Bounding H² instead of H: eight Pauli strings on four qubits

Each site has a spin ½ with Pauli matrices X, Y, Z, and a string is a product of these. Enclose the lowest eigenvalue E₀ of
  (a) H = −X₂ − 3Y₃ + 2Z₁Y₂ + 3Z₁X₃ + X₂Z₃ − 3Y₂Y₃ + 2Y₂Y₄ + 3X₁Y₂Z₄
  (b) H = 2X₂ + Y₃ − 2Z₁Y₂ − Z₁X₃ − 2X₂Z₃ + 2Y₂Y₃ + Y₂Y₄ − 2X₁Y₂Z₄

Bounds are rounded outwards (lower ones down, upper ones up). Percentages come from the rounded numbers as printed.

(a) A sum Σ aP of mutually anticommuting strings squares to Σ a², so it is at least −√(Σ a²). Splitting the terms into such groups,
  −X₂ + 2Z₁Y₂ + 3X₁Y₂Z₄ ≥ −√(1 + 4 + 9) = −√14
  3Z₁X₃ + X₂Z₃ − 3Y₃ ≥ −√(9 + 1 + 9) = −√19
  −3Y₂Y₃ + 2Y₂Y₄ ≥ −5 (term by term)
and E₀ ≥ −5 − √14 − √19 ≥ −13.1006.

In H², only commuting pairs leave cross terms:
  2(−X₂)(−3Y₃) = 6X₂Y₃
  2(−X₂)(3Z₁X₃) = −6Z₁X₂X₃
  2(−X₂)(X₂Z₃) = −2Z₃
  2(−3Y₃)(2Z₁Y₂) = −12Z₁Y₂Y₃
  2(−3Y₃)(−3Y₂Y₃) = 18Y₂
  2(−3Y₃)(2Y₂Y₄) = −12Y₂Y₃Y₄
  2(−3Y₃)(3X₁Y₂Z₄) = −18X₁Y₂Y₃Z₄
  2(2Z₁Y₂)(3Z₁X₃) = 12Y₂X₃
  2(2Z₁Y₂)(−3Y₂Y₃) = −12Z₁Y₃
  2(2Z₁Y₂)(2Y₂Y₄) = 8Z₁Y₄
  2(3Z₁X₃)(2Y₂Y₄) = 12Z₁Y₂X₃Y₄
  2(X₂Z₃)(−3Y₂Y₃) = −6Z₂X₃
  2(−3Y₂Y₃)(2Y₂Y₄) = −12Y₃Y₄
  2(−3Y₂Y₃)(3X₁Y₂Z₄) = −18X₁Y₃Z₄
So H² = 46 + 6X₂Y₃ − 6Z₁X₂X₃ − 2Z₃ − 12Z₁Y₂Y₃ + 18Y₂ − 12Y₂Y₃Y₄ − 18X₁Y₂Y₃Z₄ + 12Y₂X₃ − 12Z₁Y₃ + 8Z₁Y₄ + 12Z₁Y₂X₃Y₄ − 6Z₂X₃ − 12Y₃Y₄ − 18X₁Y₃Z₄.

Grouping again,
  18Y₂ + 6X₂Y₃ ≤ √(324 + 36) = 6√10
  −6Z₁X₂X₃ + 12Y₂X₃ − 12Z₁Y₃ − 18X₁Y₂Y₃Z₄ ≤ √(36 + 144 + 144 + 324) = 18√2
  −6Z₂X₃ − 2Z₃ − 18X₁Y₃Z₄ + 12Z₁Y₂X₃Y₄ − 12Y₃Y₄ ≤ √(36 + 4 + 324 + 144 + 144) = 2√163
  −12Z₁Y₂Y₃ + 8Z₁Y₄ − 12Y₂Y₃Y₄ ≤ 32 (term by term)
Thus H² ≤ 78 + 18√2 + 6√10 + 2√163 and E₀ ≥ −12.1641.

For an upper bound, take these blocks side by side (unnormalized, with Z = 1 on ↑):
  |↑↑⟩ + i|↑↓⟩ − 4|↓↑⟩ + 4i|↓↓⟩ on sites 1 and 4, with ⟨Z₁⟩ = ⟨Y₄⟩ = −15/17, ⟨X₁Z₄⟩ = −8/17
  (1 − 4i)|↑↑⟩ + 4|↑↓⟩ + (4 + i)|↓↑⟩ + (1 + 4i)|↓↓⟩ on sites 2 and 3, with ⟨X₂⟩ = 8/67, ⟨Y₂⟩ = 66/67, ⟨X₃⟩ = 24/67, ⟨Y₃⟩ = ⟨Y₂Y₃⟩ = 62/67, ⟨X₂Z₃⟩ = −8/67
A term's mean is the product of its parts' means in the blocks. This gives ⟨H⟩ = −8/67 − 3·(62/67) + 2·(−15/17)·(66/67) + 3·(−15/17)·(24/67) − 8/67 − 3·(62/67) + 2·(66/67)·(−15/17) + 3·(−8/17)·(66/67) ≤ −11.6066.

Hence −12.1641 ≤ E₀ ≤ −11.6066, a gap of 4.8% of the trial energy's depth below the spectrum's mean (at 0). Numerically (uncertified) E₀ ≈ −11.7307, so the lower bound has 78% of the slack.

(b) Grouping the terms,
  2X₂ + 2Y₂Y₃ ≥ −√(4 + 4) = −2√2
  −2Z₁Y₂ − 2X₂Z₃ − 2X₁Y₂Z₄ ≥ −√(4 + 4 + 4) = −2√3
  −Z₁X₃ + Y₃ ≥ −√(1 + 1) = −√2
  Y₂Y₄ ≥ −1
and E₀ ≥ −1 − 3√2 − 2√3 ≥ −8.7068.

The cross terms are
  2(2X₂)(Y₃) = 4X₂Y₃
  2(2X₂)(−Z₁X₃) = −4Z₁X₂X₃
  2(2X₂)(−2X₂Z₃) = −8Z₃
  2(Y₃)(−2Z₁Y₂) = −4Z₁Y₂Y₃
  2(Y₃)(2Y₂Y₃) = 4Y₂
  2(Y₃)(Y₂Y₄) = 2Y₂Y₃Y₄
  2(Y₃)(−2X₁Y₂Z₄) = −4X₁Y₂Y₃Z₄
  2(−2Z₁Y₂)(−Z₁X₃) = 4Y₂X₃
  2(−2Z₁Y₂)(2Y₂Y₃) = −8Z₁Y₃
  2(−2Z₁Y₂)(Y₂Y₄) = −4Z₁Y₄
  2(−Z₁X₃)(Y₂Y₄) = −2Z₁Y₂X₃Y₄
  2(−2X₂Z₃)(2Y₂Y₃) = −8Z₂X₃
  2(2Y₂Y₃)(Y₂Y₄) = 4Y₃Y₄
  2(2Y₂Y₃)(−2X₁Y₂Z₄) = −8X₁Y₃Z₄
So H² = 23 + 4X₂Y₃ − 4Z₁X₂X₃ − 8Z₃ − 4Z₁Y₂Y₃ + 4Y₂ + 2Y₂Y₃Y₄ − 4X₁Y₂Y₃Z₄ + 4Y₂X₃ − 8Z₁Y₃ − 4Z₁Y₄ − 2Z₁Y₂X₃Y₄ − 8Z₂X₃ + 4Y₃Y₄ − 8X₁Y₃Z₄.

Grouping again,
  −4Z₁X₂X₃ − 4X₁Y₂Y₃Z₄ − 2Z₁Y₂X₃Y₄ + 4Y₃Y₄ ≤ √(16 + 16 + 4 + 16) = 2√13
  −8Z₂X₃ + 4Y₂X₃ − 8Z₃ − 8Z₁Y₃ − 8X₁Y₃Z₄ ≤ √(64 + 16 + 64 + 64 + 64) = 4√17
  4X₂Y₃ − 4Z₁Y₂Y₃ ≤ √(16 + 16) = 4√2
  4Y₂ − 4Z₁Y₄ + 2Y₂Y₃Y₄ ≤ 10 (term by term)
Thus H² ≤ 33 + 4√2 + 2√13 + 4√17 and E₀ ≥ −7.8969.

For an upper bound, take these blocks side by side:
  4|↑↑⟩ − 4i|↑↓⟩ + |↓↑⟩ + i|↓↓⟩ on sites 1 and 4, with ⟨Z₁⟩ = 15/17, ⟨Y₄⟩ = −15/17, ⟨X₁Z₄⟩ = 8/17
  (3 − 2i)|↑↑⟩ + (−3 − 4i)|↑↓⟩ + (2 + 3i)|↓↑⟩ + 5|↓↓⟩ on sites 2 and 3, with ⟨X₂⟩ = −15/38, ⟨Y₂⟩ = 33/38, ⟨X₃⟩ = 9/38, ⟨Y₃⟩ = ⟨Y₂Y₃⟩ = −33/38, ⟨X₂Z₃⟩ = 15/38
This gives ⟨H⟩ = 2·(−15/38) − 33/38 − 2·(15/17)·(33/38) − (15/17)·(9/38) − 2·(15/38) + 2·(−33/38) + (33/38)·(−15/17) − 2·(8/17)·(33/38) = −4851/646 ≤ −7.5092.

Hence −7.8969 ≤ E₀ ≤ −7.5092, a gap of 5.2% of the trial energy's depth below the spectrum's mean (at 0). Numerically E₀ ≈ −7.5628, so the lower bound has 86% of the slack.